A bulk donor with Rashba coupling, in a Zeeman field

In effective atomic units, H = ½p² + (σ_xp_y − σ_yp_x) − σ_z − 1/r, with Pauli matrices σ. Enclose E, the lowest level with J_z = L_z + σ_z/2 = 3/2 and odd parity in z, in the 3D continuum.

Bounds, including intermediate ones, are rounded outwards (lower ones down, upper ones up). Gaps and percentages come from the printed numbers.

Without the attraction, H₀ has the lowest band ½p² − √(p_y² + p_x² + 1²). At its minimum the spin lies along the field, and the energy is E₀ = −1.

Absorbing the coupling into a matrix gauge field costs at most (1 + 1)/2, so the diamagnetic inequality in z > 0 gives E ≥ −0.125 − 1 − 1 = −2.125. Giving 0.155p² to the attraction puts its lowest level in this sector, n = 3, at −(1/18)/0.31. Then the band of H₀ − 0.155p² starts at −1²/1.38 − 0.69·1²/2 ≥ −1.0697. Together, E ≥ −1.2490. From above, the trial function r² e^(−λr) with nℓ, m, spin = 3d, 1, ↑ has ⟨H⟩ = 0.5λ² − (1/3)λ − 1, and λ = 0.33 gives E ≤ −1.0555.

To prove E ≥ ε, show that H − ε has no negative eigenvalue. For a share t of the kinetic energy, write H − ε = [t(p² + λ²)/2 − 1/r] + W. The bracket is diagonal in the Sturmians, which are Coulomb functions with the common exponent λ and ⟨1/r⟩ = 1. Its entries are tλn − 1, with n = radial nodes + ℓ + 1, so only the first few are negative. If W ≥ 0, then W ≥ WP(PWP)⁻¹PW for any projector P (Aronszajn), and with P on a few Sturmians that leaves a finite matrix. For one function φ, with w = ⟨s, Wφ⟩ on each Sturmian s, the determinant changes sign, so that one negative eigenvalue is lifted, if ⟨φ, Wφ⟩ + Σw²/(tλn − 1) < 0. Sturmians left out of a table have w = 0.

Take t = 0.29, λ = 1.1 and ε = −1.24. Then the band of H₀ − 0.145p² starts at −1²/1.42 − 0.71·1²/2 ≥ −1.05923. That is at least ε + tλ²/2 = −1.06455, so W ≥ 0. For the single Sturmian φ with nℓ, m, spin = 3d, 1, ↑,
  Wφ = [2.343/r + 0.635 + (σ_xp_y − σ_yp_x) − σ_z]φ.
The table has each operator's element between s and φ at λ = 1. By scaling, w is their sum with the weights 0.635/1.1 ≈ 0.57727, 1 and −1/1.1 ≈ −0.90909, plus 2.343 for s = φ.
s (nℓ, m, spin) | overlap | σ_xp_y − σ_yp_x | σ_z | w | tλn − 1 | w²/(tλn − 1)
3d, 1, ↑ | 3 | 0 | 3 | 1.348 | −0.043 | −42.26
4d, 1, ↑ | −√6/2 | 0 | −√6/2 | 0.4064 | 0.276 | 0.5984
4f, 2, ↓ | 0 | −√6 | 0 | −2.449 | 0.276 | 21.73
The last column and ⟨φ, Wφ⟩ = 1.348 add up to −19 < 0. That lifts the bracket's only negative entry, so E ≥ −1.24.

Now P takes all Sturmians with n ≤ N. The upper bound is Rayleigh–Ritz's in the same shells, with its own λ, and both are checked in interval arithmetic.
N | functions | λ | t | lower | upper | gap/binding | seconds, given λ
3 | 1 | 1.1 | 0.29 | −1.24 | −1.055 | 1.4 | 0.009
4 | 3 | 0.9 | 0.27 | −1.162 | −1.113 | 0.37 | 0.009
5 | 6 | 0.95 | 0.25 | −1.155 | −1.123 | 0.24 | 0.009
7 | 15 | 0.95 | 0.227 | −1.1365 | −1.1327 | 0.028 | 0.01
9 | 28 | 0.95 | 0.225 | −1.13426 | −1.13393 | 0.0025 | 0.01
12 | 55 | 0.95 | 0.224 | −1.1340709 | −1.1340664 | 3.4e-5 | 0.02
16 | 105 | 0.95 | 0.22 | −1.134069165 | −1.134069140 | 1.9e-7 | 0.02
The binding energy obeys 0.134069140 ≤ E₀ − E ≤ 0.134069165, and relative gaps use its lower end. The earlier lower bounds fall short of the best upper one by 739% (diamagnetic inequality), 86% (shared kinetic energy) and 79% (one-function projection).

Perturbation theory from −1/18 adds −1 at first order, and −2 (ℓ = 3) at second order. Its total, −3.06, is below the best lower bound by 1440% of the binding energy.

Keeping only the lowest angular momenta, at N = 12 and the same λ, with t searched afresh:
max ℓ | its weight in ψ at N = 16 (uncertified) | lower | upper
2 | 0.7574 | −1.231 | −1.055
3 | 0.0622 | −1.164 | −1.113
4 | 0.1496 | −1.155 | −1.123
5 | 0.0102 | −1.1374 | −1.1310
6 | 0.0176 | −1.1364 | −1.1327

The best Ritz function's moments (uncertified), with the first trial's in brackets, are ⟨1/r⟩ ≈ 0.224 (0.110), ⟨r⟩ ≈ 5.16 (10.6), ⟨σ_xp_y − σ_yp_x⟩ ≈ −0.339 (0) and ⟨σ_z⟩ ≈ 0.853 (1.00).

Other levels, bounded the same way:
sector | level | lower | upper | level − E ≥ | ≤
J_z = 1/2, even in z | 1 | −1.79427 | −1.79426 | −0.66021 | −0.66019
J_z = −1/2, even in z | 1 | −1.41122 | −1.41118 | −0.27716 | −0.27711
J_z = 3/2, even in z | 1 | −1.31462 | −1.31460 | −0.18056 | −0.18053

Varying the Zeeman field:
Zeeman field | E₀ | binding at least | at most
0 | −0.5 | 0.15148 | 0.15149
0.5 | −0.625 | 0.15859 | 0.15861
1 | −1 | 0.13406 | 0.13407
2 | −2 | 0.07943 | 0.07944
4 | −4 | 0.06511 | 0.06512
So the binding energy isn't monotonic in it.